Temple and Schur bounds for Fe₄ as a sulfide-bridged cubane

Sites 1, 2 are Fe³⁺ (s = 5/2); sites 3, 4 are Fe²⁺ (s = 2). H = Σ J Sᵢ·Sⱼ over 6 bonds (model values, cm⁻¹):
J = 300 on 2–3
J = 250 on 1–4, 2–4
J = 220 on 1–3
J = 200 on 1–2
J = 150 on 3–4
Bound E(S), the lowest energy of total spin S, and find the ground state's spin.

Bounds are rounded outwards (lower ones down, upper ones up), and the squared elements w and the terms of Schur's sum are rounded up. Errors and differences come from the printed numbers.

With S(…) summing spins, H is H₀ = 200 S₁·S₂ + 150 S₃·S₄ + 250 S(1,2)·S(3,4) plus V = −30 S₁·S₃ + 50 S₂·S₃. If S(1,2) and S(3,4) have spins a and b, H₀ has Kambe's levels ε = −25 a(a+1) − 50 b(b+1) + 125 S(S+1) − 2650. Piece by piece,
  −30 S₁·S₃ ≥ −30×(5/2)×2 = −150
  50 S₂·S₃ ≥ −50×2×(5/2 + 1) = −350
So V ≥ −150 − 350 = −500.

By Weyl, a sector's nth level is at least its nth ε − 500; ρ is this bound for n = 2. Its first Kambe state has ⟨H⟩ = η ≥ E, where each bond of V adds J × projection factors × the dot product of the groups it joins. V's squared elements w to other states follow from 6j symbols, and only nonzero ones are listed. Temple gives E ≥ η − Σw/(ρ − η) if η < ρ. The Schur complement gives E ≥ L if L < ρ and Σ w/(ε − 500 − L) ≤ η − L.

S = 1, 13 multiplets: (a, b) = (5, 4) at ε = −4150, (4, 4) at −3900, (3, 4) at −3700, (4, 3) at −3500, …
  η = −4150 − 30×(1/2)×(1/2)×(−24) + 50×(1/2)×(1/2)×(−24) = −4270, and ρ = −4400.
  To (4, 4) at −3900: w = (−30 − 50)²×11/36 < 1956
  To (4, 3) at −3500: w = (−30 − 50)²×55/36 < 9778
  Temple fails, as η ≥ ρ.
  Schur: L = −4416 works, as 1956/16 + 9778/416 ≤ 122.25 + 23.51 = 145.76 ≤ 146.

S = 0, 5 multiplets: (a, b) = (4, 4) at ε = −4150, (3, 3) at −3550, (2, 2) at −3100, (1, 1) at −2800, …
  η = −4150 − 30×(1/2)×(1/2)×(−20) + 50×(1/2)×(1/2)×(−20) = −4250, and ρ = −4050.
  To (3, 3) at −3550: w = (−30 − 50)²×20/7 < 18286
  Temple: E ≥ −4250 − 18286/200 ≥ −4341.5.
  Schur: L = −4318.2 works, as 18286/268.2 ≤ 68.19 ≤ 68.2.

Diagonalization certifies −4291.3637 ≤ E(1) ≤ −4291.3636. Errors from that upper end, relative to η − E ≈ −4270 + 4291.3636 = 21.3636, with Schur and Ritz keeping the lowest Kambe states exactly:
  Weyl: ≥ −4650 (1679%)
  1 state: ≥ −4416 (583%), ≤ −4270 (100%)
  2 states: ≥ −4308.7 (81%), ≤ −4276.9 (68%)
  3 states: ≥ −4307.9 (77%), ≤ −4277.1 (67%)
  5 states: ≥ −4291.66 (1.4%), ≤ −4290.83 (2.5%)
  9 states: ≥ −4291.3690 (0.025%), ≤ −4291.349 (0.068%)
Second-order perturbation theory, −4270 − 1956/250 − 9778/650 ≈ −4292.9, is too low by 7.2% of η − E.

For other spins Weyl gives E(2) ≥ −4150 from (5, 4), E(3) ≥ −3400 from (5, 4), E(4) ≥ −2400 from (5, 4), and no less for the rest. That leaves S = 0 and 1 open. With every sector diagonalized, E(1) ≤ −4291.3636 and any other spin has E ≥ −4279.09, so 1 is lowest, by at least 12.2736 cm⁻¹.